Three bosons around a charge 4 in a plasma of screening length 25/2

In atomic units and in the continuum, three bosons around a fixed nucleus have H = Σ (pᵢ²/2 − 4y(rᵢ)) + Σ y(rᵢⱼ), with y = e^(−0.08r)/r and three pairs. Bound the lowest energy E.

Final and intermediate bounds are rounded outwards (lower ones down, upper ones up). Gaps come from the printed bounds.

1. Hulthén's potential. The s levels of Hulthén's −4δ/(e^(δr) − 1) are −(4/k − kδ/2)₊²/2, for k = 1, 2, …. The same formula with k > ℓ bounds the others, as lowering the centrifugal 1/r² to δ²/(4 sinh²(δr/2)) keeps it solvable. With δ = 0.08 that potential lies below −4y, so without repulsion E ≥ −3·3.96²/2 ≥ −23.53.
δ = 0.16 fits better: with x = 0.08r, y exceeds δ/(e^(δr) − 1) by 0.08e^(−x)(1/x − 1/sinh x) ≤ 0.08x·e^(−x)/6 < 0.08/16. That costs at most 0.02 a particle, and E ≥ −3·(3.92²/2 + 0.02) ≥ −23.11.

2. Bazley's projection. That potential's ground state is (e^(−3.92r) − e^(−4.08r))/r, at −7.6832, and everything else lies at least 5.9904 higher. In it
⟨e^(0.08r)⟩ = (1/7.76 − 2/7.92 + 1/8.08)/(1/7.84 − 2/8 + 1/8.16) ≤ 1.031,
⟨r·e^(0.08r)⟩ = (1/7.76² − 2/7.92² + 1/8.08²)/(1/7.84 − 2/8 + 1/8.16) ≤ 0.3905.
As 1/y(r₁₂) ≤ (r₁ + r₂)e^(0.08(r₁ + r₂)), Cauchy–Schwarz makes y(r₁₂) at least 1/(2·1.031·0.3905) ≥ 1.241 times the projector on two such orbitals. With n particles in the orbital, the extra energy is at least 3·1.241 (n = 3), 1.241 + 5.9904 (n = 2), 2·5.9904 (n = 1) or 3·5.9904 (n = 0). So E ≥ −23.11 + 3·1.241 ≥ −19.39.

3. Trial states. In e^(−4r), ⟨y(r)⟩ = 4·4³/8.08² ≥ 3.92118. The distance u = r₁₂ has the density (32u² + 256u³ + 2048u⁴/3)e^(−8u), so ⟨y(r₁₂)⟩ = 4³/(2·8.08²) + 2·4⁴/8.08³ + 4·4⁵/8.08⁴ ≤ 2.4218. Hence E ≤ 3·(4²/2 − 4·3.92118) + 3·2.4218 ≤ −15.78.
In e^(−3.4r), ⟨y(r)⟩ = 4·3.4³/6.88² ≥ 3.32138 and ⟨y(r₁₂)⟩ = 3.4³/(2·6.88²) + 2·3.4⁴/6.88³ + 4·3.4⁵/6.88⁴ ≤ 2.0471. Hence E ≤ 3·(3.4²/2 − 4·3.32138) + 3·2.0471 ≤ −16.37.

Result: −19.39 ≤ E ≤ −16.37. Relative to the trial state's total binding, 16.37, the gaps are 43.7% (δ = 0.08), 41.2% (δ = 0.16) and 18.4% (Bazley). With one particle fewer the energy is at least −2·(7.6832 + 0.02) + 1.241 ≥ −14.17, so the last one is bound by at least 2.2.

Second case. Three bosons around a fixed nucleus have H = Σ (pᵢ²/2 − 4y(rᵢ)) + Σ y(rᵢⱼ), with y = e^(−0.2r)/r and three pairs.

1. Hulthén's potential. With δ = 0.2 that potential lies below −4y, so without repulsion E ≥ −3·3.9²/2 ≥ −22.82.
δ = 0.4 fits better: with x = 0.2r, y exceeds δ/(e^(δr) − 1) by 0.2e^(−x)(1/x − 1/sinh x) ≤ 0.2x·e^(−x)/6 < 0.2/16. That costs at most 0.05 a particle, and E ≥ −3·(3.8²/2 + 0.05) = −21.81.

2. Bazley's projection. That potential's ground state is (e^(−3.8r) − e^(−4.2r))/r, at −7.22, and everything else lies at least 5.94 higher. In it
⟨e^(0.2r)⟩ = (1/7.4 − 2/7.8 + 1/8.2)/(1/7.6 − 2/8 + 1/8.4) ≤ 1.080,
⟨r·e^(0.2r)⟩ = (1/7.4² − 2/7.8² + 1/8.2²)/(1/7.6 − 2/8 + 1/8.4) ≤ 0.4158.
As 1/y(r₁₂) ≤ (r₁ + r₂)e^(0.2(r₁ + r₂)), Cauchy–Schwarz makes y(r₁₂) at least 1/(2·1.080·0.4158) ≥ 1.113 times the projector on two such orbitals. With n particles in the orbital, the extra energy is at least 3·1.113 (n = 3), 1.113 + 5.94 (n = 2), 2·5.94 (n = 1) or 3·5.94 (n = 0). So E ≥ −21.81 + 3·1.113 ≥ −18.48.

3. Trial states. In e^(−4r), ⟨y(r)⟩ = 4·4³/8.2² ≥ 3.80725. The distance u = r₁₂ has the density (32u² + 256u³ + 2048u⁴/3)e^(−8u), so ⟨y(r₁₂)⟩ = 4³/(2·8.2²) + 2·4⁴/8.2³ + 4·4⁵/8.2⁴ ≤ 2.3105. Hence E ≤ 3·(4²/2 − 4·3.80725) + 3·2.3105 ≤ −14.75.
In e^(−3.4r), ⟨y(r)⟩ = 4·3.4³/7² ≥ 3.20848 and ⟨y(r₁₂)⟩ = 3.4³/(2·7²) + 2·3.4⁴/7³ + 4·3.4⁵/7⁴ ≤ 1.9373. Hence E ≤ 3·(3.4²/2 − 4·3.20848) + 3·1.9373 ≤ −15.34.

Result: −18.48 ≤ E ≤ −15.34. Relative to the trial state's total binding, 15.34, the gaps are 48.8% (δ = 0.2), 42.2% (δ = 0.4) and 20.5% (Bazley). With one particle fewer the energy is at least −2·(7.22 + 0.05) + 1.113 ≥ −13.43, so the last one is bound by at least 1.91.

Third case. Three bosons around a fixed nucleus have H = Σ (pᵢ²/2 − 4y(rᵢ)) + Σ y(rᵢⱼ), with y = e^(−0.4r)/r and three pairs.

1. Hulthén's potential. With δ = 0.4 that potential lies below −4y, so without repulsion E ≥ −3·3.8²/2 = −21.66.
δ = 0.8 fits better: with x = 0.4r, y exceeds δ/(e^(δr) − 1) by 0.4e^(−x)(1/x − 1/sinh x) ≤ 0.4x·e^(−x)/6 < 0.4/16. That costs at most 0.1 a particle, and E ≥ −3·(3.6²/2 + 0.1) = −19.74.

2. Bazley's projection. That potential's ground state is (e^(−3.6r) − e^(−4.4r))/r, at −6.48, and everything else lies at least 5.76 higher. In it
⟨e^(0.4r)⟩ = (1/6.8 − 2/7.6 + 1/8.4)/(1/7.2 − 2/8 + 1/8.8) ≤ 1.168,
⟨r·e^(0.4r)⟩ = (1/6.8² − 2/7.6² + 1/8.4²)/(1/7.2 − 2/8 + 1/8.8) ≤ 0.4644.
As 1/y(r₁₂) ≤ (r₁ + r₂)e^(0.4(r₁ + r₂)), Cauchy–Schwarz makes y(r₁₂) at least 1/(2·1.168·0.4644) ≥ 0.9217 times the projector on two such orbitals. With n particles in the orbital, the extra energy is at least 3·0.9217 (n = 3), 0.9217 + 5.76 (n = 2), 2·5.76 (n = 1) or 3·5.76 (n = 0). So E ≥ −19.74 + 3·0.9217 ≥ −16.98.

3. Trial states. In e^(−4r), ⟨y(r)⟩ = 4·4³/8.4² ≥ 3.62811. The distance u = r₁₂ has the density (32u² + 256u³ + 2048u⁴/3)e^(−8u), so ⟨y(r₁₂)⟩ = 4³/(2·8.4²) + 2·4⁴/8.4³ + 4·4⁵/8.4⁴ ≤ 2.1401. Hence E ≤ 3·(4²/2 − 4·3.62811) + 3·2.1401 ≤ −13.11.
In e^(−3.4r), ⟨y(r)⟩ = 4·3.4³/7.2² ≥ 3.03271 and ⟨y(r₁₂)⟩ = 3.4³/(2·7.2²) + 2·3.4⁴/7.2³ + 4·3.4⁵/7.2⁴ ≤ 1.7715. Hence E ≤ 3·(3.4²/2 − 4·3.03271) + 3·1.7715 ≤ −13.73.

Result: −16.98 ≤ E ≤ −13.73. Relative to the trial state's total binding, 13.73, the gaps are 57.8% (δ = 0.4), 43.8% (δ = 0.8) and 23.7% (Bazley). With one particle fewer the energy is at least −2·(6.48 + 0.1) + 0.9217 ≥ −12.24, so the last one is bound by at least 1.49.